Two-dimensional LiB⁷⁺ at a bond length of 1.5, odd in x: a lower bound from the local energy, built term by term

An electron moves in the xz plane around two fixed nuclei on the z axis: A, of charge 5, at z = −0.75, and B, of charge 3, at z = 0.75. The boron nucleus is A, not B. The electron's distances are a from A and b from B. E is the lowest level that is odd in x. In atomic units, without the constant Coulomb energy between A and B,
  H = −∇²/2 + V, with V = −5/a − 3/b.
A large variational calculation gives E ≈ −7.55687 (computed), and the continuum for this symmetry starts at 0. The task is to prove a lower bound without a basis set.

Use the elliptic coordinates λ = 2(a + b)/3 and μ = 2(a − b)/3, and let p = λ² − μ², so that λ ≥ 1, −1 ≤ μ ≤ 1 and V = 8μ/(3p) − 32λ/(3p). The lowest state is unique and has no nodes beyond those that its symmetry forces, so it is χ times a function of λ and μ, where χ = x. As ∇²χ = 0, ∇²(χf) = χΔf, where Δf = ∇²f + 2∇χ·∇f/χ. Then
  |∇λ|² = 16(λ² − 1)/(9p), |∇μ|² = 16(1 − μ²)/(9p), ∇λ·∇μ = 0, Δλ = 16λ/(3p), Δμ = −16μ/(3p).

The local energy of φ = χ exp(−S) is
  W = Hφ/φ = V + ΔS/2 − |∇S|²/2.
For any state ψ of this form, integration by parts gives ⟨ψ|H − W|ψ⟩ = ∫|∇ψ − ψ∇φ/φ|²/2 ≥ 0, so E ≥ inf W (Barta's inequality). Here S must be finite inside the region. It may have cusps, but no kink across a line, which would add a delta function to W. W is concave in the coefficients of S, so optimizing them is a convex problem with one constraint for each configuration, and only a few constraints are active. Adding a multiple of f to S changes W at the rate Δf/2 − ∇S·∇f. It can raise the best bound by at most its coefficient times the sum of these rates, weighted by the active constraints' Lagrange multipliers. Limits are for ε → 0⁺. Where W diverges, the constraint is that its leading coefficient is not negative, and the rates are those of that coefficient. The rates use the printed coefficients. Multipliers and optimized values are only computed. The multipliers add up to 1, apart from those where W diverges, and negligible ones are left out. “Proved” means that W ≥ the bound, with its denominators cleared, was verified rigorously for all configurations by Bernstein subdivision. Proved bounds are rounded down, and the gaps and their percentages come from the bounds and E as printed.

Start with S = αλ + βμ, for which
  W = −8α²(λ² − 1)/(9p) − 8β²(1 − μ²)/(9p) + 8(α − 4)λ/(3p) + 8(1 − β)μ/(3p).
With β = 1 and α = 4, E ≥ −14.3 is proved, which leaves a gap of 6.7 to the computed E.
At the optimum, the active constraints are:
  (1) λ = 2, μ = 1 (on the axis, 0.75 from B): W = −8α²/9 + 16α/9 − 8β/9 − 56/9, multiplier 1
  (2) λ = 1, μ = ε − 1 (at A): εW → 4α/3 + 4β/3 − 20/3, multiplier 2.3
  (3) λ = 1 + ε, μ = 1 (at B): εW → 4α/3 − 4β/3 − 4, multiplier 1.7
Constraint (1) lies on μ = 1, where
  W = −8α²/9 + 8(1 − β)/(3(λ² − 1)) + 8(α − 4)λ/(3(λ² − 1)).

Each new term comes from a scan of simple ones, with constants sized from the variational wave function. Every candidate in turn is added, with all the coefficients roughly optimized, and one is picked by how much of the gap it closes, with a penalty for a long Δf. The other candidates shown are sampled afterwards, favouring those that gain, but leaving out any that beat it or nearly tie. Pairs of the candidates shown are tried too, though some may be skipped. A pair is kept only if it looks clearly better than those tried that include the term picked and have no tiny coefficient. The search also tries dropping a term that it added earlier, or changing any constant in it. These tries are reported only when they are adopted.

Round 1. About 45 candidates are tried for a term γf, including these:
  f = ln(2 + μ), Δf = (16(μ² − 1)/(2 + μ)² − 48μ/(2 + μ))/(9p).
  f = ln(1.3 + μ), Δf = (16(μ² − 1)/(1.3 + μ)² − 48μ/(1.3 + μ))/(9p).
  f = ln(1.5 − μ), Δf = (48μ/(1.5 − μ) − 16(1 − μ²)/(1.5 − μ)²)/(9p).
  f = λμ, Δf = 0.
With all the coefficients optimized again:
  f | rates at (1), (2), (3) | weighted sum | best γ | bound
  ln(2 + μ) | −0.30, 1.3, −0.44 | 1.9 | 4.7 | −8.6
  ln(1.3 + μ) | −0.39, 4.4, −0.58 | 8.7 | 1.3 | −9.3
  ln(1.5 − μ) | 1.8, −0.53, 2.7 | 5.2 | 2.8 | −7.7
  λμ | −7.1, 0, 0 | −7.1 | no gain (meaning under about 1% of what is left to gain)
Keep ln(1.5 − μ), so that S = αλ + βμ + γ ln(1.5 − μ).
With γ = 2.77, β = 3.53 and α = 2.67, E ≥ −7.679 is proved, which leaves a gap of 0.12.
At the optimum, the active constraints are:
  (1) λ = 1.32, μ = −0.75 (0.43 from A): multiplier 0.9
  (2) λ = 1.32, μ = 0.68 (0.48 from B): multiplier 0.1

Round 2. About 40 candidates are tried for a term δf, including these:
  f = μ/λ, Δf = −32(μ/λ³ + 2μ/λ)/(9p).
  f = ln(2 + μ).
  f = ln(0.5 + λ), Δf = (48λ/(0.5 + λ) − 16(λ² − 1)/(0.5 + λ)²)/(9p).
  f = ln(λ), Δf = 16(1/λ² + 2)/(9p).
With all the coefficients optimized again:
  f | rates at (1), (2) | weighted sum | best δ | bound
  μ/λ | −0.23, −0.85 | −0.29 | −0.087 | −7.660
  ln(2 + μ) | −0.067, −0.62 | −0.12 | −0.26 | −7.647
  ln(0.5 + λ) | −0.17, −0.16 | −0.17 | −0.38 | −7.614
  ln(λ) | −0.32, −0.30 | −0.32 | −0.19 | −7.619
Keep ln(0.5 + λ), so that S = αλ + βμ + γ ln(1.5 − μ) + δ ln(0.5 + λ).
With δ = −0.38, γ = 2.75, β = 3.508 and α = 2.881, E ≥ −7.614 is proved, which leaves a gap of 0.057.
At the optimum, the active constraints are:
  (1) λ = 1.48, μ = −0.75 (0.55 from A): multiplier 0.73
  (2) λ = 1, μ = −0.75 (between A and B, 0.19 from A): multiplier 0.14
  (3) λ = 1.46, μ = 0.67 (0.59 from B): multiplier 0.13
Constraint (2) lies on λ = 1, where
  W = 8(3α + 2δ − 12)/(9(1 − μ²)) + 8(1 − β)μ/(3(1 − μ²)) + 16γμ/(3(1 − μ²)(3 − 2μ)) − 32γ/(9(3 − 2μ)²) − 8(β − 2γ/(3 − 2μ))²/9.

Round 3. About 30 candidates are tried for a term ηf, including these:
  f = ln(0.5 + μ²), Δf = (32(1 − 4μ²)/(0.5 + μ²) + 64(μ⁴ − μ²)/(0.5 + μ²)²)/(9p).
  f = μ/λ.
  f = μ², Δf = 32(1 − 4μ²)/(9p).
  f = μ²/λ, Δf = 16(2/λ − 2μ²/λ³ − 9μ²/λ)/(9p).
  f = 1/(1.5 − μ), Δf = (32(1 − μ²)/(1.5 − μ)³ − 48μ/(1.5 − μ)²)/(9p).
With all the coefficients optimized again:
  f | rates at (1), (2), (3) | weighted sum | best η | bound
  ln(0.5 + μ²) | −0.22, −0.82, −1.6 | −0.48 | −0.096 | −7.574
  μ/λ | −0.58, 5.1, −0.27 | 0.26 | no gain
  μ² | 0.27, 1.0, −0.99 | 0.21 | 0.18 | −7.580
  μ²/λ | 0.69, −2.4, −0.32 | 0.13 | 0.014 | −7.613
  1/(1.5 − μ) | 0.069, 0.26, −0.69 | −0.0029 | no gain
Keep ln(0.5 + μ²), so that S = αλ + βμ + γ ln(1.5 − μ) + δ ln(0.5 + λ) + η ln(0.5 + μ²).
With η = −0.096, δ = −0.38, γ = 2.23, β = 3.148 and α = 2.871, E ≥ −7.5754 is proved, which leaves a gap of 0.019.
At the optimum, the active constraints are:
  (1) λ = 1.48, μ = −0.49 (0.74 from A): multiplier 0.69
  (2) λ = 1.48, μ = −0.87 (0.46 from A): multiplier 0.19
  (3) λ = 1, μ = −0.88 (between A and B, 0.090 from A): multiplier 0.07
  (4) λ = 1.48, μ = 0.73 (0.56 from B): multiplier 0.05

Round 4. About 30 candidates are tried for a term ζf, including these:
  f = 1/λ, Δf = −16(2/λ³ + 1/λ)/(9p).
  f = λμ², Δf = 16λ(2 − 5μ²)/(9p).
  f = ln(0.2 + μ²), Δf = (32(1 − 4μ²)/(0.2 + μ²) + 64(μ⁴ − μ²)/(0.2 + μ²)²)/(9p).
  f = 1/(2 + μ), Δf = (48μ/(2 + μ)² + 32(1 − μ²)/(2 + μ)³)/(9p).
  f = μ⁴, Δf = 64(μ² − 2μ⁴)/(3p).
  f = μ³, Δf = 16(2μ − 5μ³)/(3p).
The rates are left out, because not all their weighted sums are reliable.
With all the coefficients optimized again:
  f | best ζ | bound
  1/λ | −0.021 | −7.5722
  λμ² | no gain
  ln(0.2 + μ²) | −0.015 | −7.5727
  1/(2 + μ) | no gain
  μ⁴ | no gain
  μ³ | −0.0043 | −7.5739
Some of their pairs, including the one that looked best, as ζf + κg:
  f | g | best ζ, κ | bound
  1/λ | ln(0.2 + μ²) | −0.021, −0.015 | −7.5704
  1/λ | μ³ | −0.021, −0.0043 | −7.5716
  ln(0.2 + μ²) | 1/(2 + μ) | −0.021, 0.031 | −7.5707
  μ⁴ | μ³ | −0.026, −0.073 | −7.5685
Keep μ⁴ and μ³, so that S = αλ + βμ + γ ln(1.5 − μ) + δ ln(0.5 + λ) + η ln(0.5 + μ²) + ζμ⁴ + κμ³.
With κ = −0.07, ζ = −0.024, η = −0.024, δ = −0.38, γ = 2.87, β = 3.616 and α = 2.869, E ≥ −7.569 is proved, which leaves a gap of 0.012.
At the optimum, the active constraints are:
  (1) λ = 1.48, μ = −0.87 (0.46 from A): multiplier 0.724
  (2) λ = 1, μ = −0.43 (between A and B, 0.43 from A): multiplier 0.24
  (3) λ = 1.47, μ = 0.62 (0.64 from B): multiplier 0.02
  (4) λ = 1, μ = 0.62 (between A and B, 0.29 from B): multiplier 0.01
  (5) λ = 1.48, μ = −0.43 (0.79 from A): multiplier 0.006

Round 5. About 17 candidates are tried for a term νf, including these:
  f = 1/(1.3 + μ), Δf = (48μ/(1.3 + μ)² + 32(1 − μ²)/(1.3 + μ)³)/(9p).
  f = μ/λ.
  f = λμ².
  f = 1/λ.
  f = μ²/(0.2 + μ²), Δf = −160(19μ² − 1)/(9(1 + 5μ²)³(λ² − μ²)).
  f = 1/λ², Δf = −32/(3λ⁴p).
  f = ln(λ² + μ²), Δf = 64(1 + λ² + μ²)/(9(λ² + μ²)²).
The rates are left out, because not all their weighted sums are reliable.
With all the coefficients optimized again:
  f | best ν | bound
  1/(1.3 + μ) | 0.0011 | −7.5679
  μ/λ | no gain
  λμ² | no gain
  1/λ | −0.021 | −7.5662
  μ²/(0.2 + μ²) | −0.0064 | −7.5667
  1/λ² | −0.0058 | −7.5663
  ln(λ² + μ²) | no gain
Keep 1/λ, so that S = αλ + βμ + γ ln(1.5 − μ) + δ ln(0.5 + λ) + η ln(0.5 + μ²) + ζμ⁴ + κμ³ + ν/λ.
With ν = −0.02, κ = −0.07, ζ = −0.024, η = −0.024, δ = −0.45, γ = 2.87, β = 3.6157 and α = 2.8961, E ≥ −7.5664 is proved, which leaves a gap of 0.0095.

In all, S = 2.8961λ + 3.6157μ + 2.87 ln(1.5 − μ) − 0.45 ln(0.5 + λ) − 0.024 ln(0.5 + μ²) − 0.024μ⁴ − 0.07μ³ − 0.02/λ
gives E ≥ −7.5664. The gap is 0.14% of the first one, and 0.13% of the binding energy. Optimized, all the terms give −7.5662, and leaving out one that was added earlier would give:
  without ln(1.5 − μ): −7.663
  without ln(0.5 + λ): −7.583
  without ln(0.5 + μ²): −7.5672
  without μ⁴: −7.5716
  without μ³: −7.5721